An electron in a layer with image forces and an electric field: Temple and Lehmann bounds

In effective atomic units, H = −½ d²/dz² − 0.25/z − 0.01z acts in the 1D continuum region 0 < z < 10, with ψ = 0 on both walls. The 1/z term is the attraction to an image charge. The electric force is 0.01, towards the right wall. Enclose E, the second level.

Bounds, including intermediate ones, are rounded outwards (lower ones down, upper ones up). Gaps and percentages come from the printed numbers.

If E < ρ ≤ E₃, the third level, then (H − E)(H − ρ) ≥ 0. That gives Temple's E ≥ ⟨H⟩ − variance/(ρ − ⟨H⟩) whenever ⟨H⟩ < ρ. The term −0.01z is at least −0.1. Removing the wall at z = 10 lowers every level, to the Coulomb level n = 3, so E₃ ≥ −0.25²/(2·3²) − 0.1 ≥ −0.1035. A share 0.27 of the kinetic energy holds −0.25/z above its level n = 1, −0.03125/0.27. The other 0.73 sees the empty cavity, whose third level exceeds 0.4441, so E₃ ≥ 0.73·0.4441 − 0.03125/0.27 − 0.1 ≥ 0.1084. The tangent 0.25/z ≤ (1/8)/z² + 1/8 turns the empty cavity's Bessel order 1/2 into 0. That function's third positive zero exceeds 8.653, so E₃ ≥ 8.653²/200 − 1/8 − 0.1 ≥ 0.1493. Rounding down, take ρ = 0.14.

Put z = 10x and write ψ = f(x). On 0 < x < 1,
  Hf = [−x f″ − (5 + 20x²)f]/(200x).
The measure is dx, and f needs f(0) = 0 and f(1) = 0. The first four basis functions are
  f₁ = x − x²,  Hf₁ = −3/200 + (1/40)x − (1/10)x² + (1/10)x³
  f₂ = x² − x³,  Hf₂ = −1/100 + (1/200)x + (1/40)x² − (1/10)x³ + (1/10)x⁴
  f₃ = x³ − x⁴,  Hf₃ = −(3/100)x + (7/200)x² + (1/40)x³ − (1/10)x⁴ + (1/10)x⁵
  f₄ = x⁴ − x⁵,  Hf₄ = −(3/50)x² + (3/40)x³ + (1/40)x⁴ − (1/10)x⁵ + (1/10)x⁶
i, j | ⟨fᵢ, fⱼ⟩ | ⟨fᵢ, Hfⱼ⟩ | ⟨Hfᵢ, Hfⱼ⟩
1, 1 | 1/30 | −1/480 | 43/280000
1, 2 | 1/60 | −1/1050 | 97/1120000
2, 2 | 1/105 | −29/84000 | 67/1008000
1, 3 | 1/105 | −43/84000 | 17/315000
2, 3 | 1/168 | −17/126000 | 583/10080000
3, 3 | 1/252 | 1/504000 | 1607/23100000
1, 4 | 1/168 | −19/63000 | 439/10080000
2, 4 | 1/252 | −23/504000 | 1103/18480000
3, 4 | 1/360 | 31/554400 | 9981/123200000
4, 4 | 1/495 | 107/1108800 | 102337/1029600000

The 2×2 secular equation 11200ε² − 112ε − 53 = 0 has roots −0.063972 and 0.073973 (rounded up), so E ≤ 0.073973. Lehmann's vector, which maximizes the Temple bound, is near
  f = 4f₁ − 5f₂ = 4x − 9x² + 5x³,
  Hf = −1/100 + (3/40)x − (21/40)x² + (9/10)x³ − ½x⁴,
with ⟨H⟩ = −13/352 ≈ −0.03693 and variance 0.004884. Subtracting 0.004884/0.1769 ≈ 0.02761 gives E ≥ −0.0646.
The 3×3 secular equation ε³ − 0.357500ε² − 0.00253333ε + 0.00157154 ≈ 0 has roots −0.064129, 0.069616 and 0.35202 (rounded up), so E ≤ 0.069616. Lehmann's vector is near
  f = 4f₁ − 11f₂ + 5f₃ = 4x − 15x² + 16x³ − 5x⁴,
  Hf = 1/20 − (21/200)x − ½x² + (13/8)x³ − (8/5)x⁴ + ½x⁵,
with ⟨H⟩ = 1571/22400 ≈ 0.07013 and variance 0.0044002. Subtracting 0.0044002/0.06987 ≈ 0.0630 gives E ≥ 0.0071.
The 4×4 secular equation ε⁴ − 1.16000ε³ + 0.277336ε² + 0.00444364ε − 0.00118454 ≈ 0 has roots −0.064260, 0.065916, 0.34299 and 0.81537 (rounded up), so E ≤ 0.065916. Lehmann's vector is near
  f = 5f₁ − 7f₂ − 14f₃ + 13f₄ = 5x − 12x² − 7x³ + 27x⁴ − 13x⁵,
  Hf = −1/200 + (51/100)x − (389/200)x² + (73/40)x³ + (41/40)x⁴ − (27/10)x⁵ + (13/10)x⁶,
with ⟨H⟩ = 46193/700400 ≈ 0.065952 and variance 5.673e-5. Subtracting 5.673e-5/0.07405 ≈ 0.000766 gives E ≥ 0.065186.

More polynomials close the gap, which is given relative to Δ = E₃ − E ≈ 0.238:
functions | Ritz upper | Temple with Ritz's vector | Lehmann lower | gap/Δ | seconds
2 | 0.08 | −0.08 | −0.07 | 0.63 | 0.002
3 | 0.070 | 0.000 | 0.007 | 0.26 | 0.003
4 | 0.06592 | 0.06446 | 0.06528 | 0.0027 | 0.004
5 | 0.06592 | 0.06441 | 0.06528 | 0.0027 | 0.005
7 | 0.0658903 | 0.0658869 | 0.0658890 | 5.5e-6 | 0.009
9 | 0.06589025884 | 0.06589025843 | 0.06589025871 | 5.5e-10 | 0.02

The lower bound that each floor gives, with four functions (the last is min Hψ/ψ for a polynomial with two nodes):
floor | ρ | Lehmann
free atom | −0.1035 | no bound
shared kinetic energy | 0.1084 | 0.064776
inverse-square tangent | 0.1493 | 0.065356
local energy | 0.303 | 0.065752
At ρ = 0.14, raising the lower bound from 0.06528 to 0.06589025871 closes 95.4% of the 4-function gap.

Local-energy bounds on the same level as the outer wall moves:
outer wall's z | lower | upper
7 | 0.25300 | 0.25301
9 | 0.10852 | 0.10853
10 | 0.06589 | 0.06590
13 | −0.01111 | −0.01110
The level crosses zero between z = 10 and 13.